An electron around a charged core in a ring: local-energy bounds

In effective atomic units, H = −½∇² + 1/r acts in the 2D continuum region 0.5 < r < 1, with ψ = 0 on both walls. States go as e^(imφ). Bound E, the lowest level with m = 0, from both sides. Levels are counted within that sector.

Bounds, including intermediate ones, are rounded outwards (lower ones down, upper ones up). Gaps and shortfalls come from the printed numbers.

Since 1/r ≥ 1, and the lowest level without it is at least 19.5, E ≥ 20.50.

Put r = 0.5 + ½x and write the radial function as f(x). On 0 < x < 1,
  Hf = [−(2 + 2x)f″ − 2f′ + 2f]/(1 + x).
The boundary conditions are f(0) = 0 and f(1) = 0. If f > 0 inside, E lies between the extremes of the local energy e = Hf/f (Barta). For e to stay finite, f needs f″(0) = −f′(0) and f″(1) = −½f′(1).

For f = a₀ + a₁x + a₂x² + a₃x³ + a₄x⁴ that means a₀ = 0, a₁ + 2a₂ = 0, a₀ + a₁ + a₂ + a₃ + a₄ = 0 and a₁ + 6a₂ + 15a₃ + 28a₄ = 0, so f = 26x − 13x² − 32x³ + 19x⁴ = x(1 − x)(26 + 13x − 19x²). Then e = (540 + 634x − 38x²)/(26 + 39x − 6x² − 19x³), which is least near x = 0.29 and greatest at x = 1, so 19.82 ≤ E ≤ 28.4.

Degree 5 allows:
  f = x(1 − x)(6 + 3x − 7x² + 2x³) = 6x − 3x² − 10x³ + 9x⁴ − 2x⁵,
  f′ = 6 − 6x − 30x² + 36x³ − 10x⁴,
  f″ = −6 − 60x + 108x² − 40x³,
  (1 + x)·Hf = 156x − 42x² − 228x³ + 118x⁴ − 4x⁵,
  e = (156 + 114x − 114x² + 4x³)/(6 + 9x − 4x² − 5x³ + 2x⁴).
Expand both polynomials in x^j(1 − x)^(4 − j):
j | numerator | denominator | ratio
0 | 156 | 6 | 26.00
1 | 738 | 33 | 22.36
2 | 1164 | 59 | 19.73
3 | 742 | 38 | 19.53
4 | 160 | 8 | 20.00
The denominators are positive, so f has no other zero and e is a weighted mean of the ratios. Rows 3 and 0, rounded outwards, prove 19.52 ≤ E ≤ 26.00.

Degree 9 does better:
  f = x(1 − x)(494 + 247x − 365x² − 139x³ + 90x⁴ + 54x⁵ − 33x⁶ + 4x⁷) = 494x − 247x² − 612x³ + 226x⁴ + 229x⁵ − 36x⁶ − 87x⁷ + 37x⁸ − 4x⁹,
  f′ = 494 − 494x − 1836x² + 904x³ + 1145x⁴ − 216x⁵ − 609x⁶ + 296x⁷ − 36x⁸,
  f″ = −494 − 3672x + 2712x² + 4580x³ − 1080x⁴ − 3654x⁵ + 2072x⁶ − 288x⁷,
  (1 + x)·Hf = 10308x + 5098x² − 17616x³ − 8838x⁴ + 10358x⁵ + 4310x⁶ − 4334x⁷ + 722x⁸ − 8x⁹,
  e = (10308 + 15406x − 2210x² − 11048x³ − 690x⁴ + 3620x⁵ − 714x⁶ + 8x⁷)/(494 + 741x − 118x² − 504x³ − 49x⁴ + 144x⁵ + 21x⁶ − 29x⁷ + 4x⁸).
Expand both polynomials in x^j(1 − x)^(8 − j):
j | numerator | denominator | ratio
0 | 10308 | 494 | 20.8664
1 | 97870 | 4693 | 20.8545
2 | 394256 | 18901 | 20.8590
3 | 876466 | 42013 | 20.8618
4 | 1171690 | 56176 | 20.8575
5 | 962638 | 46147 | 20.8603
6 | 474526 | 22742 | 20.8656
7 | 128486 | 6160 | 20.8581
8 | 14680 | 704 | 20.8523
Rows 8 and 0, rounded outwards, prove 20.8522 ≤ E ≤ 20.8664.

The next level in the sector is Δ ≈ 59.2 higher. Polynomials fitted to flatten e about a numerical solution's energy, checked exactly, give:
degree | lower | upper | gap/Δ | seconds
6 | 20.70 | 21.02 | 0.0054 | 0.008
8 | 20.8576 | 20.8623 | 7.9e-5 | 0.01
10 | 20.859893 | 20.859921 | 4.7e-7 | 0.01

At E ≈ 20.8599 the eigenfunction's series begins x − 0.5x² − 1.24x³ + 0.452x⁴ + 0.483x⁵, and f/494 begins x − 0.5x² − 1.24x³ + 0.457x⁴ + 0.464x⁵. The printed f of degree 9 has ⟨r⟩ ≈ 0.7503, against 0.7503 for the eigenfunction (both uncertified). Its bounds are 2.4e-4 Δ apart, while its mean energy agrees with E to 1e-8 Δ. The comparison bound falls short of the best upper bound by 0.0061 Δ (potential's minimum).

Local-energy bounds on the same level as the outer wall moves:
outer wall's r | lower | upper
0.85 | 41.496 | 41.497
0.95 | 25.519 | 25.520
1 | 20.859 | 20.860
1.15 | 12.721 | 12.722